Quantum bond vibrations in an acyclic C₁₃H₁₅⁻ skeleton

In a Su–Schrieffer–Heeger model without Coulomb terms, 14 π electrons in all, each of spin ½, move on 13 carbon atoms, bonded along 1–2–3–4–5–6–7–8, 5–10–11–12, 6–9, 10–13. The one-electron matrix h has −t on each of the 12 bonds, and each t is the coordinate of its own untruncated oscillator, with the potential (t − 1)²/κ and the quantum ω. In units of an unstrained bond's hopping, κ = 1 and ω = 0.1. Enclose the ground energy E, counted from the free oscillators' zero-point energy.

Bounds are rounded outwards (lower ones down, upper ones up), and both terms of a bond's energy are rounded so as to lower it. The tables' gaps come from the printed numbers.

At t = 1, det(x + h) = x(x − 1)(x + 1)(x² − x − 1)²(x² + x − 1)²(x² − 5). The occupied Hückel levels are −2.236, −1.618, −1.618, −1.000, −0.618, −0.618, 0, which give −15.416. A Lewis structure that doubles 2–3, 4–5, 6–9, 7–8, 10–13, 11–12, at t = 2, gives E ≤ −6·3 = −18.

At any geometry the electrons' energy is at least −tr|X| + μ, with X = h − μ, and tr|X| ≤ tr(A + XA⁻¹X)/2 for every matrix A > 0. That is quadratic in the t's, so H lies above a set of softened harmonic oscillators. For μ = 0 and a diagonal A, each atom adds −A/2. A bond gains −ct², with c the mean of 1/A on its two atoms, and its ground energy is −c/(1 − κc) + (ω/2)(√(1 − κc) − 1).
A = 2.4, as in McClelland's bound, gives E ≥ −13·1.2 − 12(0.7143 + 0.0119) = −24.3144. Better, take A = 1.9 on the five atoms with one bond, 2.5 on the five atoms with two bonds and 2.8 on the three atoms with three bonds:
three bonds of type 1–2: c = 44/95, 1 − κc = 51/95, energy −0.8628 − 0.0134
two bonds of type 1–3: c = 235/532, 1 − κc = 297/532, energy −0.7913 − 0.0127
two bonds of type 2–2: c = 2/5, 1 − κc = 3/5, energy −0.6667 − 0.0113
three bonds of type 2–3: c = 53/140, 1 − κc = 87/140, energy −0.6092 − 0.0106
two bonds of type 3–3: c = 5/14, 1 − κc = 9/14, energy −0.5556 − 0.01
So E ≥ −(5·1.9 + 5·2.5 + 3·2.8)/2 − 3·0.8762 − 2·0.804 − 2·0.678 − 3·0.6198 − 2·0.5656 = −23.7832.

From above, relaxing the bonds to t = 1 + κp, with p the bond order, moves the levels to −3.43, −2.67, −2.66, −1.86, −1.35, −1.29, 0, at an elastic cost of 5.603. From the unrounded levels, that determinant gives E ≤ −20.915, and mixing in states with one phonon and one electron–hole pair gives E ≤ −20.960 (20 ms). The unrounded levels' HOMO–LUMO gap goes from 0.618 to 1.290. The tables give upper minus lower bound relative to the upper bound's gain over Hückel, here 5.544. The choice A = |X|, with μ at the Fermi level, makes the inequality exact at one geometry. At the relaxed one its diagonal is 1.76, 2.30, 2.05, 2.18, 2.27, 2.53, 2.25, 1.86, 1.66, 2.53, 2.25, 1.86, 1.66. The first two rows are worked above, and each later bound is a separate certificate with a full matrix A.
A | E ≥ | gap
a number | −24.3144 | 61%
by number of bonds | −23.7832 | 51%
|X| with every t ≈ 1.64 | no bound: the oscillators are unstable | undefined
|X| at the relaxed geometry | −21.175 | 3.9%
optimized (50 ms) | −21.163 | 3.7%

At the relaxed geometry the comparison potential touches the true one and is convex, so for classical nuclei that geometry is the global minimum (to 10⁻⁶ in energy). The optimized A leaves frequencies of 0.37, 0.43, 0.44, 0.49, 0.57, 0.58, 0.66, 0.67, 0.71, 0.75, 0.77, 0.79 times ω. Against the determinant it loses 0.248, 3.5% of that in the potential's minimum and 96.5% in zero-point energy, while the phonon admixture gains 0.045. Uncertified:
bonds | Hückel p | relaxed t | mean t in the lower bound
1–2 | 0.83 | 1.89 | 1.87
2–3 | 0.53 | 1.44 | 1.44
3–4 | 0.69 | 1.73 | 1.72
4–5 | 0.59 | 1.58 | 1.57
5–6, 5–10 | 0.45 | 1.42 | 1.41
6–7, 10–11 | 0.41 | 1.30 | 1.31
6–9, 10–13 | 0.77 | 1.84 | 1.82
7–8, 11–12 | 0.91 | 1.95 | 1.94

one change | range of relaxed t | E ≥, relaxed A | E ≥, optimized A | E ≤ | gap
ω = 0.03 | as above | −20.994 | −20.992 | −20.929 | 1.1%
ω = 0.3 | as above | −21.694 | −21.618 | −21.039 | 10%
ω = 0.5 | as above | −22.213 | −22.040 | −21.106 | 16%
ω = 1 | as above | −23.510 | −23.009 | −21.242 | 30%
κ = 0.1 | 1.04 to 1.09 | −15.990 | −15.990 | −15.962 | 5.1%
κ = 0.2 | 1.08 to 1.18 | −16.563 | −16.562 | −16.510 | 4.8%
κ = 0.3 | 1.11 to 1.28 | −17.137 | −17.135 | −17.059 | 4.6%
κ = 1.2 | 1.34 to 2.15 | unstable | −22.323 | −22.089 | 3.5%
κ = 1.5 | 1.40 to 2.45 | unstable | −24.075 | −23.792 | 3.4%